Three-spin clusters in a Heisenberg magnet on a graph of six sites and seven bonds

Site i has spin sᵢ and spin vector Sᵢ (ħ = 1). Enclose the lowest eigenvalue E₀ of
  (a) H = 3S₁·S₂ + 2S₂·S₃ + 2S₂·S₄ + 4S₃·S₄ + 3S₃·S₅ + 4S₄·S₅ + 4S₄·S₆, with all spins 1/2
  (b) H = S₁·S₂ + S₂·S₃ + S₂·S₄ + S₃·S₄ + S₃·S₅ + S₄·S₅ + S₄·S₆, with all spins 1/2
  (c) H = 2S₁·S₂ + 2S₂·S₃ + S₂·S₄ + 4S₃·S₄ + 4S₃·S₅ + 4S₄·S₅ + 2S₄·S₆, with all spins 1/2

Bounds are rounded outwards (lower ones down, upper ones up). Percentages come from the rounded numbers as printed.

(a) Giving each term its own lowest eigenvalue, E₀ ≥ −33/2. On the doublets of three spins ½, the swaps 2Sᵢ·Sⱼ + ½ act as reflections in mirrors 60° apart. So a cluster with couplings u, v, w has the levels −(u + v + w)/4 ± R/2, with R² = u² + v² + w² − uv − uw − vw, and a quartet at (u + v + w)/4. Split H into these parts:
  (7/3)S₁·S₂ + (7/6)S₂·S₃ has R² = 49/9 + 49/36 − 49/18 = 49/12, minimum −7/8 − 7√3/12
  (2/3)S₁·S₂ + (1/3)S₂·S₄ has R² = 4/9 + 1/9 − 2/9 = 1/3, minimum −1/4 − √3/6
  (5/6)S₂·S₃ + (5/6)S₂·S₄ + (5/6)S₃·S₄ has R² = 25/36 + 25/36 + 25/36 − 25/36 − 25/36 − 25/36 = 0, minimum −5/8
  (5/6)S₂·S₄ + (5/3)S₄·S₆ has R² = 25/36 + 25/9 − 25/18 = 25/12, minimum −5/8 − 5√3/12
  3S₃·S₄ + 3S₃·S₅ + 3S₄·S₅ has R² = 9 + 9 + 9 − 9 − 9 − 9 = 0, minimum −9/4
  (1/6)S₃·S₄ + (1/3)S₄·S₆ has R² = 1/36 + 1/9 − 1/18 = 1/12, minimum −1/8 − √3/12
  S₄·S₅ + 2S₄·S₆ has R² = 1 + 4 − 2 = 3, minimum −3/4 − √3/2
The shared terms add up: 7/3 + 2/3 = 3 for S₁·S₂; 7/6 + 5/6 = 2 for S₂·S₃; 1/3 + 5/6 + 5/6 = 2 for S₂·S₄; 5/6 + 3 + 1/6 = 4 for S₃·S₄; 5/3 + 1/3 + 2 = 4 for S₄·S₆; 3 + 1 = 4 for S₄·S₅. So E₀ ≥ −11/2 − 7√3/4 ≥ −8.5311.

For an upper bound, take 4a − b, where a = (1,2)(3,5)(4,6), b = (1,6)(2,3)(4,5) are products of singlets (↑↓ − ↓↑)/√2. Between two of them, Sᵢ·Sⱼ is −3/4 or 3/4 times the overlap if their bonds link i to j in an odd or even number of steps, and otherwise 0. So
  ⟨a|H|a⟩ = (3/4)(−3 − 3 − 4) = −15/2
  ⟨a|b⟩ = −1/4, ⟨a|H|b⟩ = (−3/16)(−3 − 2 − 2 + 4 − 3 − 4 − 4) = 21/8
  ⟨b|H|b⟩ = (3/4)(−2 − 4) = −9/2
and ⟨H⟩ = [16·(−15/2) − 8·(21/8) − 9/2]/[16 − 8·(−1/4) + 1] = −291/38 ≤ −7.6578.

Hence −8.5311 ≤ E₀ ≤ −7.6578, a gap of 11% of the trial energy's depth below the spectrum's mean (at 0). Numerically (uncertified) E₀ ≈ −7.8003, so the lower bound has 84% of the slack.

(b) Term by term, E₀ ≥ −21/4. Split H into these parts:
  S₁·S₂ + S₂·S₃ has R² = 1 + 1 − 1 = 1, minimum −1
  S₂·S₄ + S₄·S₆ has R² = 1, minimum −1
  S₃·S₄ + S₃·S₅ + S₄·S₅ has R² = 1 + 1 + 1 − 1 − 1 − 1 = 0, minimum −3/4
So E₀ ≥ −11/4 = −2.75.

For an upper bound, take 4a − 2b − c, where a = (1,2)(3,5)(4,6), b = (1,6)(2,3)(4,5), c = (1,4)(2,5)(3,6). So
  ⟨a|H|a⟩ = (3/4)(−1 − 1 − 1) = −9/4
  ⟨a|b⟩ = −1/4, ⟨a|H|b⟩ = (−3/16)(−1 − 1 − 1 + 1 − 1 − 1 − 1) = 15/16
  ⟨a|c⟩ = 1/4, ⟨a|H|c⟩ = (3/16)(−1 + 1 + 1 + 1 − 1 − 1 − 1) = −3/16
  ⟨b|H|b⟩ = (3/4)(−1 − 1) = −3/2
  ⟨b|c⟩ = −1/4, ⟨b|H|c⟩ = (−3/16)(−1 − 1 + 1 − 1 + 1 − 1 + 1) = 3/16
  ⟨c|H|c⟩ = (3/4)(0) = 0
and ⟨H⟩ = [16·(−9/4) − 16·(15/16) − 8·(−3/16) + 4·(−3/2) + 4·(3/16)]/[16 − 16·(−1/4) − 8·(1/4) + 4 + 4·(−1/4) + 1] = −219/88 ≤ −2.4886.

Hence −2.75 ≤ E₀ ≤ −2.4886, a gap of 11% of the trial energy's depth below the spectrum's mean (at 0). Numerically E₀ ≈ −2.4946, so the lower bound has 98% of the slack.

(c) Term by term, E₀ ≥ −57/4. Split H into these parts:
  2S₁·S₂ + 2S₂·S₃ has R² = 4 + 4 − 4 = 4, minimum −2
  S₂·S₄ + 2S₄·S₆ has R² = 1 + 4 − 2 = 3, minimum −3/4 − √3/2
  4S₃·S₄ + 4S₃·S₅ + 4S₄·S₅ has R² = 16 + 16 + 16 − 16 − 16 − 16 = 0, minimum −3
So E₀ ≥ −23/4 − √3/2 ≥ −6.6161.

For an upper bound, take 3a − b, where a = (1,2)(3,5)(4,6), b = (1,6)(2,3)(4,5). So
  ⟨a|H|a⟩ = (3/4)(−2 − 4 − 2) = −6
  ⟨a|b⟩ = −1/4, ⟨a|H|b⟩ = (−3/16)(−2 − 2 − 1 + 4 − 4 − 4 − 2) = 33/16
  ⟨b|H|b⟩ = (3/4)(−2 − 4) = −9/2
and ⟨H⟩ = [9·(−6) − 6·(33/16) − 9/2]/[9 − 6·(−1/4) + 1] = −567/92 ≤ −6.1630.

Hence −6.6161 ≤ E₀ ≤ −6.1630, a gap of 7.4% of the trial energy's depth below the spectrum's mean (at 0). Numerically E₀ ≈ −6.2618, so the lower bound has 78% of the slack.